Does a stack of six dielectric layers reflect at every angle up to 60°?

An infinite stack of period 1 has thicknesses d = 0.3, 0.3, 0.1, 0.1, 0.1 and 0.1 and permittivities ε = 2.5, 10, 16, 12.5, 8 and 20. Let ν be the period over the vacuum wavelength, and λ = (2πν)². Light that has angle θ in vacuum obeys −(p u′)′ = λ w u, with p = 1 and w = ε − sin²θ for TE waves, or p = 1/ε and w = 1 − sin²θ/ε for TM waves. The first gap runs from ν₁ to ν₂. Is any frequency in it for both polarizations and all θ ≤ 60°?

Bounds are rounded outwards (lower ones down, upper ones up). Percentages come from the printed numbers.

As θ grows w falls, so by min–max every edge rises, and only ν₂ at 0° and ν₁ at 60° matter. At 0° the two polarizations have the same bands, so start there with TE. The edges are the two lowest antiperiodic eigenvalues λⱼ = 1/xⱼ, and by Hadamard's theorem the period's transfer matrix has (2 + tr T)/4 = Π(1 − λxⱼ). A layer with r = d/p, m = wd and φ² = λrm multiplies (u, pu′) by [[cos φ, r sin φ/φ], [−λm sin φ/φ, cos φ]]. The running product T is a power series with exact rational coefficients, shown here cut short and rounded:

through layer | r | m | T₁₁ | T₁₂ | T₂₁ | T₂₂
1 | 0.3 | 0.75 | 1 − 0.1125λ + 0.0021094λ² | 0.3 − 0.01125λ | −0.75λ + 0.028125λ² | 1 − 0.1125λ + 0.0021094λ²
2 | 0.3 | 3 | 1 − 0.7875λ + 0.12867λ² | 0.6 − 0.225λ | −3.75λ + 1.1531λ² | 1 − 1.4625λ + 0.25523λ²
3 | 0.1 | 1.6 | 1 − 1.2425λ + 0.31805λ² | 0.7 − 0.42192λ | −5.35λ + 2.7558λ² | 1 − 2.5025λ + 0.75890λ²
4 | 0.1 | 1.25 | 1 − 1.84λ + 0.68308λ² | 0.8 − 0.718λ | −6.6λ + 4.6693λ² | 1 − 3.44λ + 1.4616λ²
5 | 0.1 | 0.8 | 1 − 2.54λ + 1.2327λ² | 0.9 − 1.0953λ | −7.4λ + 6.416λ² | 1 − 4.12λ + 2.1824λ²
6 | 0.1 | 2 | 1 − 3.38λ + 2.1546λ² | 1 − 1.6007λ | −9.4λ + 12.303λ² | 1 − 6.02λ + 4.8467λ²

The full, unrounded product has
(2 + tr T)/4 ≈ 1 − 2.35 λ + 1.750333 λ² − 0.5094661 λ³ + 0.07814694 λ⁴ − 0.007396102 λ⁵ + …

The xⱼ are the Green's operator's eigenvalues, all positive, and Newton's identities give its traces sₙ = Σ xⱼⁿ:
s₁ = Σr Σm/4 = 1×9.4/4 = 2.35
s₂ ≈ 2.35 s₁ − 1.750333 × 2 ≈ 2.021834
s₃ ≈ 2.35 s₂ − 1.750333 s₁ + 0.5094661 × 3 ≈ 2.166426
s₄ ≈ 2.35 s₃ − 1.750333 s₂ + 0.5094661 s₁ − 0.07814694 × 4 ≈ 2.436876
s₅ ≈ 2.35 s₄ − 1.750333 s₃ + 0.5094661 s₂ − 0.07814694 s₁ + 0.007396102 × 5 ≈ 2.818083

Since x₁ ≤ s₁, ν₁ ≥ 0.103 (Lyapunov, Krein). The ratio sₙ/sₙ₋₁ bounds x₁ from below, being a weighted mean of the xⱼ. Likewise the roots of (s₃ − xs₂)(s₅ − xs₄) = (s₄ − xs₃)² are Ritz values, and bound x₁ and x₂ from below. From these s₂ to s₅, x² − 1.79136x + 0.714188 ≈ 0, so x₁ ≥ 1.1924 and x₂ ≥ 0.598. Each leaves less of s₅ for the other: x₁⁵ + x₂⁵ ≤ s₅, with x₂ ≤ x₁, gives x₁ ≤ 1.2235 and x₂ ≤ 0.836. The exact traces confirm all four. Without rounding, in terms of ν = 1/(2π√x), and ending at other traces, against a true gap of about 0.042173 (uncertified, from the roots of 2 + tr T):

last trace | ν₁ | ν₂ | share of the gap proved
1 | ≥ 0.103 | ≥ 0.146 | none
2 | [0.133, 0.172] | ≥ 0.158 | none
3 | [0.139, 0.154] | ≥ 0.160 | 14.2%
4 | [0.1423, 0.1493] | [0.164, 0.352] | 34.9%
5 | [0.1438, 0.1458] | [0.174, 0.206] | 66.9%
6 | [0.14447, 0.14471] | [0.1833, 0.1894] | 91.5%
7 | [0.144555, 0.144578] | [0.1861, 0.1872] | 98.5%
8 | [0.1445630, 0.1445653] | [0.18663, 0.18681] | 99.7%
9 | [0.1445638, 0.1445641] | [0.186719, 0.186749] | 99.96%

For TM at 60°:

through layer | r | m | T₁₁ | T₁₂ | T₂₁ | T₂₂
1 | 0.75 | 0.21 | 1 − 0.07875λ + 0.0010336λ² | 0.75 − 0.0196875λ | −0.21λ + 0.0055125λ² | 1 − 0.07875λ + 0.0010336λ²
2 | 3 | 0.2775 | 1 − 1.125λ + 0.16664λ² | 3.75 − 0.984375λ | −0.4875λ + 0.15328λ² | 1 − 0.703125λ + 0.097031λ²
3 | 1.6 | 0.0953125 | 1 − 1.9813λ + 0.51847λ² | 5.35 − 2.4360λ | −0.58281λ + 0.30010λ² | 1 − 1.1368λ + 0.25452λ²
4 | 1.25 | 0.094 | 1 − 2.7685λ + 1.0248λ² | 6.6 − 4.1958λ | −0.67681λ + 0.52242λ² | 1 − 1.6984λ + 0.56071λ²
5 | 0.8 | 0.090625 | 1 − 3.3462λ + 1.5499λ² | 7.4 − 5.8034λ | −0.76744λ + 0.79895λ² | 1 − 2.3328λ + 1.0100λ²
6 | 2 | 0.09625 | 1 − 4.9773λ + 3.5206λ² | 9.4 − 11.246λ | −0.86369λ + 1.1980λ² | 1 − 3.1413λ + 1.8175λ²

The full, unrounded product has
(2 + tr T)/4 ≈ 1 − 2.029666 λ + 1.334532 λ² − 0.3454603 λ³ + 0.04732031 λ⁴ − 0.004006261 λ⁵ + …

s₁ = Σr Σm/4 = 9.4×0.8636875/4 = 2.029665625
s₂ ≈ 2.029666 s₁ − 1.334532 × 2 ≈ 1.450479
s₃ ≈ 2.029666 s₂ − 1.334532 s₁ + 0.3454603 × 3 ≈ 1.271715
s₄ ≈ 2.029666 s₃ − 1.334532 s₂ + 0.3454603 s₁ − 0.04732031 × 4 ≈ 1.157334
s₅ ≈ 2.029666 s₄ − 1.334532 s₃ + 0.3454603 s₂ − 0.04732031 s₁ + 0.004006261 × 5 ≈ 1.076927

From these s₂ to s₅, x² − 1.46934x + 0.490354 ≈ 0, so x₁ ≥ 0.95689 and x₂ ≥ 0.512. Then x₁ ≤ 1.00822 and x₂ ≤ 0.773. The exact traces confirm all four. Without rounding, in terms of ν = 1/(2π√x), and ending at other traces, against a true gap of about 0.033323:

last trace | ν₁ | ν₂ | share of the gap proved
1 | ≥ 0.111 | ≥ 0.157 | none
2 | [0.145, 0.189] | ≥ 0.172 | none
3 | [0.152, 0.170] | ≥ 0.173 | 9.00%
4 | [0.1562, 0.1663] | [0.175, 0.425] | 26.1%
5 | [0.1585, 0.1627] | [0.181, 0.223] | 54.9%
6 | [0.15993, 0.16062] | [0.1896, 0.1973] | 87.0%
7 | [0.160188, 0.160262] | [0.1928, 0.1941] | 97.6%
8 | [0.1602162, 0.1602239] | [0.19343, 0.19363] | 99.6%
9 | [0.1602190, 0.1602199] | [0.193525, 0.193555] | 99.9%

So ν₁ at 60° lies in [0.1602190, 0.1602199] for TM, and nine traces likewise put it in [0.14930, 0.14931] for TE, against [0.186719, 0.186749] for ν₂ at 0°. Hence 0.1602199 < ν < 0.186719 is in the gap throughout, which is 63% of the gap proved at 0°.